Two-photon Rabi model with a Kerr term: lowest level of a sector

A doublet (σz = ±1, σ₊ = σ₋† = |↑⟩⟨↓|) couples to an untruncated oscillator a. In units of a's quantum,
H = a†a + 0.1σz + 0.25a†²a² + 0.4(a² + a†²)(σ₊ + σ₋).
Enclose the lowest energy E among the states that H connects to |0,↓⟩ (no quanta).

Bounds are rounded outwards (lower ones down, upper ones up). Gaps, misses and percentage errors come from the printed numbers.

a²σ₊ annihilates |0,↓⟩, and a†²σ₊ and a†²σ₋ alternately generate |0,↓⟩, |2,↑⟩, |4,↓⟩, |6,↑⟩, |8,↓⟩, …. In this chain d(n) = ⟨n|H|n⟩ and β(n) = ⟨n−1|H|n⟩², counting sites from 0.
|4j,↓⟩: d(2j) = 4j − 0.1 + 0.25(4j)(4j−1) = 4j² + 3j − 0.1, β(2j) = 0.16(4j)(4j−1).
|4j+2,↑⟩: d(2j+1) = (4j+2) + 0.1 + 0.25(4j+2)(4j+1) = 4j² + 7j + 2.6, β(2j+1) = 0.16(4j+2)(4j+1).
Thus d = −0.1, 2.6, 6.9, 13.6, 21.9, 32.6, 44.9, 59.6, … and β = 0, 0.32, 1.92, 4.8, 8.96, 14.4, 21.12, 29.12, ….

For any weight q > 0, a link can lower the energy by at most qψ(n)² + (β/q)ψ(n−1)², by a completed square. So H ≥ diag R, with R(n) = d(n) − q(n) − β(n+1)/q(n+1) and q(0) = 0. The weights q(2j) = 1.6(4j) and q(2j+1) = 1.25(4j+2) give
R(2j) = 4j² + 3j − 0.1 − 1.6(4j) − 0.128(4j+1) = 4j² − 3.912j − 0.228,
R(2j+1) = 4j² + 7j + 2.6 − 1.25(4j+2) − 0.1(4j+3) = 4j² + 1.6j − 0.2.
So R = −0.228, −0.2, −0.14, 5.4, 7.948, … and E ≥ R(0) = −0.228.

Now keep sites 0 to 3 exact. For the tail, q(2j) = 1.6(4j) and q(2j+1) = 1.6(4j+2) give
R(2j) = 4j² + 3j − 0.1 − 1.6(4j) − 0.1(4j+1) = 4j² − 3.8j − 0.2,
R(2j+1) = 4j² + 7j + 2.6 − 1.6(4j+2) − 0.1(4j+3) = 4j² + 0.2j − 0.9.
Beyond site 3, R(n) ≥ R(4) = 8.2 ≥ x = −0.226, so there the pivots of H − x, eliminated inwards by p(n) = d(n) − x − β(n+1)/p(n+1), are at least q(n). From q(4) = 12.8, rounding down:
p(3): 13.826 − 8.96/12.8 → 13.126
p(2): 7.126 − 4.8/13.126 → 6.7603
p(1): 2.826 − 1.92/6.7603 → 2.5419
p(0): 0.126 − 0.32/2.5419 → 0.0001
All are positive, so E ≥ −0.226. The state ψ = (200, −44, 9, −1) has Σψ² = 42018 and Σdψ² = −4000 + 5033.6 + 558.9 + 13.6 = 1606.1, and the links subtract 2(8800√0.32 + 396√1.92 + 9√4.8) ≥ 11092.9, so ⟨H⟩ ≤ (1606.1 − 11092.9)/42018 ≤ −0.2257.

The coupling lowers the level by S = d(0) − E ≈ 0.126. Each row is a separate certificate, whose pivots keep more digits than the worked ones.
last site kept | lower (pivots) | upper (chain cut there) | gap/S | time
1 | −0.227 | −0.213 | 0.11 | 4 ms
2 | −0.22617 | −0.22520 | 0.0077 | 4 ms
3 | −0.225892 | −0.225854 | 3.0e-4 | 4 ms
4 | −0.22587629 | −0.22587538 | 7.2e-6 | 3 ms
5 | −0.225875828 | −0.225875812 | 1.3e-7 | 4 ms

The bound −0.228 misses by 1.7% of S, of which 85% is ⟨R⟩ − R(0) and 15% the dropped squares. Uncertified, ⟨a†a⟩ ≈ 0.102 and ⟨σz⟩ ≈ −0.906.

Second-order perturbation theory about site 0 gives −0.1 − 0.32/2.7 ≈ −0.21852, which is too high by 5.8% of S. Fourth order adds (0.32/2.7²)(0.32/2.7 − 1.92/7) ≈ −0.00684, and the sum, −0.22536, is too high by 0.41% of S. Without the odd links (rotating-wave approximation) the lowest level is the unpaired |0,↓⟩, at −0.1, which is too high by 100% of S.

With the couplings scaled by λ, new round weights, and the miss and S taken from each row's upper bound:
λ | bound from the least R | E | its miss/S
0.25 | −0.108000 | [−0.107435, −0.107434] | 7.6%
0.5 | −0.13200 | [−0.13007, −0.13006] | 6.5%
1.5 | −0.4600 | [−0.4076, −0.4075] | 17%
2 | −1.100 | [−0.721, −0.720] | 61%
3 | −3.60 | [−2.11, −2.10] | 75%